Where are the electrons of No²⁸⁺?

The nobelium ion No²⁸⁺ has 74 electrons and a fixed nucleus, with H = Σᵢ(−½∇ᵢ² − 102/rᵢ) + W (continuum, nonrelativistic, atomic units), where W sums 1/rᵢⱼ over 2701 pairs. Let n count the electrons within R of the nucleus. Bound ⟨n⟩ in an exact ground state, of energy E, for R = 0.02, 0.066, 0.17, 0.47 and 0.92 bohr.

Bounds are rounded outwards (lower ones down, upper ones up). The gap and percentages come from the printed numbers.

The Hartree–Fock determinant [Xe] 4f¹⁴ 5d⁶ ⁵D gives E ≤ −32476. So for any number t, a lower bound L on H + tn gives, in the ground state, t⟨n⟩ ≥ L − E ≥ L + 32476. Smearing the 74 electrons to Gaussians of width s lowers their repulsion, and their difference from a screening charge (charges q shaped like exp(−r²/a²)) has a positive Coulomb energy. Dropping that square gives Onsager's inequality W ≥ Σᵢu(rᵢ) − D, with u(r) = maxₛ[Σq erf(r/√(a² + s²))/r − 1/(√(2π)s)] and D = ΣΣqq′/√(π(a² + a′²)). That leaves independent electrons, whose lowest levels we add up. At t = 0, (q, a) = (3.2, 0.019), (13.2, 0.067), (32.9, 0.2), (24.5, 0.46) gives D ≤ 10321.59 (the unrounded sum of self-energies near 215, 1037, 2159, 521 and cross terms near 684, 591, 192, 2323, 785, 1813). At a few radii, with one term for each Gaussian and the smeared electron's self-energy last, adding the terms as rounded:

r | best s | u(r) | screened charge 102 − ru
0.01 | 0.011 | 154 + 218 + 185 + 60 − 36 = 581 | 96.2
0.02 | 0.013 | 125 + 212 + 185 + 60 − 31 = 551 | 91.0
0.05 | 0.022 | 63.0 + 180.6 + 180.8 + 59.8 − 18.1 = 466.1 | 78.7
0.1 | 0.034 | 32.0 + 124.1 + 169.2 + 59.0 − 11.7 = 372.6 | 64.7
0.2 | 0.058 | 16.0 + 65.9 + 135.8 + 56.1 − 6.9 = 266.9 | 48.6
0.5 | 0.15 | 6.40 + 26.40 + 65.49 + 41.95 − 2.66 = 137.58 | 33.2
1 | 0.36 | 3.20 + 13.20 + 32.88 + 24.12 − 1.11 = 72.29 | 29.7

Lower bounds on the filled levels of −½∇² − 102/r + u are 1s² −4636.54, 2s² −851.00, 2p⁶ −829.06, 3s² −245.64, 3p⁶ −234.27, 3d¹⁰ −212.46, 4s² −86.87, 4p⁶ −81.31, 4d¹⁰ −70.74, 4f¹⁴ −56.02, 5s² −39.50, 5p⁶ −37.01, 5d⁶ −32.42, so E ≥ −22619.80 − 10321.59 ≥ −32942. That gap, 466 or 1.4% of the upper bound's size, gets divided by t, so t can't be small, while a large t distorts the atom.

The term tn is a barrier of radius R for t > 0, which bounds the count from below, and a well for t < 0, which bounds it from above. The screening is refitted each time. The table has the best t tried from a round series, and, if that gives information, a smaller and a larger one.

R | t | L | count
0.02 | 1000 | −30971 | ≥ 1.5
0.02 | 2000 | −29191 | ≥ 1.6
0.02 | 5000 | −25246 | ≥ 1.4
0.02 | −1000 | −35124 | ≤ 2.7
0.02 | −2000 | −37562 | ≤ 2.6
0.02 | −5000 | −47188 | ≤ 3.0
0.066 | 200 | −31012 | ≥ 7.3
0.066 | 500 | −28452 | ≥ 8.0
0.066 | 1000 | −25321 | ≥ 7.1
0.066 | −200 | −35064 | ≤ 13.0
0.066 | −500 | −38680 | ≤ 12.5
0.066 | −1000 | −46007 | ≤ 13.6
0.17 | 70 | −31039 | ≥ 20.5
0.17 | 150 | −29058 | ≥ 22.7
0.17 | 300 | −26164 | ≥ 21.0
0.17 | −70 | −35022 | ≤ 36.4
0.17 | −150 | −37682 | ≤ 34.8
0.17 | −300 | −43496 | ≤ 36.8
0.47 | 20 | −31752 | ≥ 36.2
0.47 | 50 | −30099 | ≥ 47.5
0.47 | 100 | −27936 | ≥ 45.4
0.47 | −30 | −34809 | ≤ 77.8 (no information)
0.47 | −70 | −37485 | ≤ 71.6
0.47 | −150 | −43270 | ≤ 72.0
0.92 | 20 | −31516 | ≥ 48.0
0.92 | 50 | −29652 | ≥ 56.4
0.92 | 100 | −27096 | ≥ 53.8
0.92 | −700 | −84715 | ≤ 74.7 (no information)

For the barrier of height 2000 and radius 0.02, (q, a) = (2.8, 0.021), (13.2, 0.069), (33.1, 0.2), (24.6, 0.47) gives D ≤ 10019.31 and, per electron, the lower bounds 1s² −3245.50, 2p⁶ −768.22, 2s² −743.82, 3s² −223.28, 3p⁶ −219.76, 3d¹⁰ −216.67, 4s² −81.21, 4p⁶ −77.77, 4d¹⁰ −72.45, 4f¹⁴ −57.71, 5s² −37.79, 5p⁶ −36.00, 5d⁶ −33.07, so H + tn ≥ −19171.26 − 10019.31 ≥ −29191. Hence ⟨n⟩ ≥ (−29191 + 32476)/2000 ≥ 1.6.

For the well of depth 2000 and radius 0.02, (q, a) = (4.2, 0.019), (12.9, 0.068), (32, 0.2), (24.5, 0.45) gives D ≤ 10585.03 and, per electron, the lower bounds 1s² −6223.83, 2p⁶ −959.93, 2s² −925.01, 3p⁶ −264.67, 3s² −261.38, 3d¹⁰ −209.66, 4s² −91.27, 4p⁶ −89.77, 4d¹⁰ −70.05, 4f¹⁴ −55.36, 5s² −41.03, 5p⁶ −39.78, 5d⁶ −32.34, so H + tn ≥ −26976.12 − 10585.03 ≥ −37562. Hence ⟨n⟩ ≤ (−37562 + 32476)/(−2000) ≤ 2.6.

Taking the best rows, and that the count lies between 0 and 74:

R | subshells with ⟨r⟩ < R | determinant's count | certified count | enclosed charge 102 − ⟨n⟩
0.02 | 1s | 2.1 | 1.6 to 2.6 | 99.4 to 100.4
0.066 | 1s 2s 2p | 10.0 | 8.0 to 12.5 | 89.5 to 94.0
0.17 | 1s 2s 2p 3s 3p 3d | 28.0 | 22.7 to 34.8 | 67.2 to 79.3
0.47 | 1s 2s 2p 3s 3p 3d 4s 4p 4d 4f | 60.1 | 47.5 to 71.6 | 30.4 to 54.5
0.92 | 1s 2s 2p 3s 3p 3d 4s 4p 4d 4f 5s 5p 5d | 73.0 | 56.4 to 74.0 | 28.0 to 45.6

The intervals span 48%, 45%, 43%, 40% and 24% of the determinant's counts. On average at most 17.6 electrons lie beyond 0.92 bohr.